Grand potential of free fermions on the ruby lattice at T = 1/2

The infinite ruby lattice has sites A to F in each cell (r₁,r₂). The bonds are A–B, A–C, A–D(−1,0), A–E(0,−1), B–C, B–D, B–F(0,−1), C–E, C–F(−1,0), D–E, D–F, E–F and their translates, where a bare letter means cell 0. Spinless fermions hop with the one-particle matrix h, whose elements are −1 on every bond, with site energies 1 on A and −1 on B, C, D, E, F measured from the chemical potential. With Boltzmann's constant 1, bound W = −1/3 − T ln 2 − Ω, where Ω is the grand potential per site.

Bounds are rounded outwards (lower ones down, upper ones up), and the gaps between them come from the printed numbers.

Over h's eigenvalues ε, Ω = ⟨ε⟩/2 − T⟨ln 2cosh(ε/2T)⟩. So W is the mean of g(x) = (1/2) ln cosh(√x) over the spectrum of x = h². As a sum of T ln(1 + x/ν²) over Matsubara frequencies ν, g has derivatives of alternating sign. The largest absolute row sum of h is 5, so x ≤ 25.

Summing the squares in a row of hᵏ gives the diagonal of h²ᵏ.
At A, h²: 5×1² = 5; h⁴: 5² + 2×2² + 8×1² = 41; h⁶: 2×10² + 2×9² + 2×4² + 5×3² + 6×2² + 8×1² = 471.
At B and C, h²: 5×1² = 5; h⁴: 5² + 3² + 4×2² + 7×1² = 57; h⁶: 13² + 12² + 2×11² + 10² + 8² + 6² + 3×5² + 2×3² + 6×2² + 7×1² = 879.
At D and E, h²: 5×1² = 5; h⁴: 5² + 2×3² + 3×2² + 6×1² = 61; h⁶: 2×14² + 13² + 11² + 9² + 8² + 6² + 5² + 4×3² + 6×2² + 7×1² = 955.
At F, h²: 5×1² = 5; h⁴: 5² + 2×3² + 4×2² + 6×1² = 65; h⁶: 15² + 2×14² + 2×11² + 4×5² + 2×4² + 2×3² + 6×2² + 6×1² = 1039.

For k = 0, 1, …, the moments mₖ = ⟨xᵏ⟩ begin 1, 5, 57, 863, 44315/3, 807515/3, 5092219, 98847145. The means of (25 − x)xᵏ begin 20, 68, 562, 20410/3, 100120, 4911218/3.

A Gauss, Radau or Lobatto rule replaces the spectrum by a few weighted nodes with the same moments up to order K, fixing none, one or both ends of x's range as nodes. The others are the roots of a polynomial that is orthogonal under the weight which vanishes at those ends. The rule integrates a Hermite interpolant of g, whose remainder has one sign, so rules with a node at 0 give lower bounds and the others upper bounds.
K = 1: Lobatto gives (4/5) g(0) + (1/5) g(25), so W ≥ 0.430.
   Gauss gives g(5), so W ≤ 0.778.
K = 2: Radau gives (32/57) g(0) + (25/57) g(57/5), so W ≥ 0.588.
   Radau gives (25/27) g(17/5) + (2/27) g(25) ≈ 0.544 + 0.160, so W ≤ 0.704.
K = 3: Lobatto gives 0.4709 g(0) + 0.49164 g(281/34) + 0.03747 g(25) ≈ 0 + 0.5371 + 0.0807, so W ≥ 0.617.
   Gauss, from the roots of 16x² − 289x + 533, gives 0.7902 g(2.085) + 0.2098 g(15.98) ≈ 0.318 + 0.347, so W ≤ 0.665.
K = 4: Radau, from the roots of 1599x² − 37001x + 145824, gives 0.3563 g(0) + 0.5092 g(5.038) + 0.1345 g(18.10) ≈ 0 + 0.3978 + 0.2395, so W ≥ 0.637.
   Radau, from the roots of 4962x² − 73388x + 110087, gives 0.72976 g(1.694) + 0.25137 g(13.10) + 0.018873 g(25) ≈ 0.248 + 0.368 + 0.041, so W ≤ 0.657.
K = 5: Lobatto, from the roots of 330261x² − 6715545x + 22459715, gives 0.317268 g(0) + 0.511717 g(4.2204) + 0.161486 g(16.114) + 0.00952886 g(25) ≈ 0 + 0.3524 + 0.2682 + 0.0205, so W ≥ 0.6411.
   Gauss, from the roots of 77943x³ − 2239713x² + 14985317x − 14527753, gives 0.61275 g(1.164) + 0.28983 g(8.320) + 0.097423 g(19.25) ≈ 0.1517 + 0.3180 + 0.1800, so W ≤ 0.6497.

Gaps are relative to the last row's midpoint, W ≈ 0.646, and some odd K are skipped.
K | W ≥ | W ≤ | gap/W
6 | 0.6440 | 0.6480 | 0.62%
7 | 0.6449 | 0.6469 | 0.31%
8 | 0.64580 | 0.64658 | 0.12%
10 | 0.64604 | 0.64623 | 0.029%
12 | 0.646087 | 0.646125 | 0.0059%
14 | 0.6460992 | 0.6461082 | 0.0014%
16 | 0.6461019 | 0.6461041 | 0.00034%
18 | 0.64610271 | 0.64610323 | 8.0×10⁻⁵%
These rules and 20 exact moments took 0.3 s. The high-temperature series begins 5/4 − 19/8 + 863/90 − 150671/3024 ≈ −41.36, with growing terms. Over a range of T, K = 8 gives:
T | W ≥ | W ≤
2 | 0.282519 | 0.282520
1 | 0.465228 | 0.465235
1/2 | 0.64580 | 0.64658
1/4 | 0.7730 | 0.7813
1/8 | 0.842 | 0.864

Now reverse the hopping's sign on the E–F bonds.
At A, h²: 5×1² = 5; h⁴: 5² + 2² + 8×1² = 37; h⁶: 10² + 9² + 8² + 7² + 3×3² + 6×2² + 10×1² = 355.
At B, h²: 5×1² = 5; h⁴: 5² + 3² + 3×2² + 7×1² = 53; h⁶: 13² + 12² + 11² + 9² + 8² + 6² + 5² + 3×3² + 4×2² + 8×1² = 691.
At C, h²: 5×1² = 5; h⁴: 5² + 3² + 4×2² + 7×1² = 57; h⁶: 13² + 12² + 2×11² + 10² + 6² + 4² + 2×3² + 4×2² + 10×1² = 751.
At D, h²: 5×1² = 5; h⁴: 5² + 3×2² + 8×1² = 45; h⁶: 11² + 2×9² + 2×8² + 6² + 4² + 4×3² + 4×2² + 8×1² = 523.
At E, h²: 5×1² = 5; h⁴: 5² + 2×2² + 8×1² = 41; h⁶: 11² + 9² + 8² + 7² + 2×6² + 2×3² + 4×2² + 10×1² = 431.
At F, h²: 5×1² = 5; h⁴: 5² + 3×2² + 8×1² = 45; h⁶: 2×11² + 9² + 8² + 6² + 5² + 3×3² + 6×2² + 8×1² = 507.
The moments become 1, 5, 139/3, 543, 21499/3, 101025, …, first differing at m₂. With the same K for both models, it takes K = 4 to prove that this lowers Ω, by W ≥ 0.671 against the old bound, W ≤ 0.657.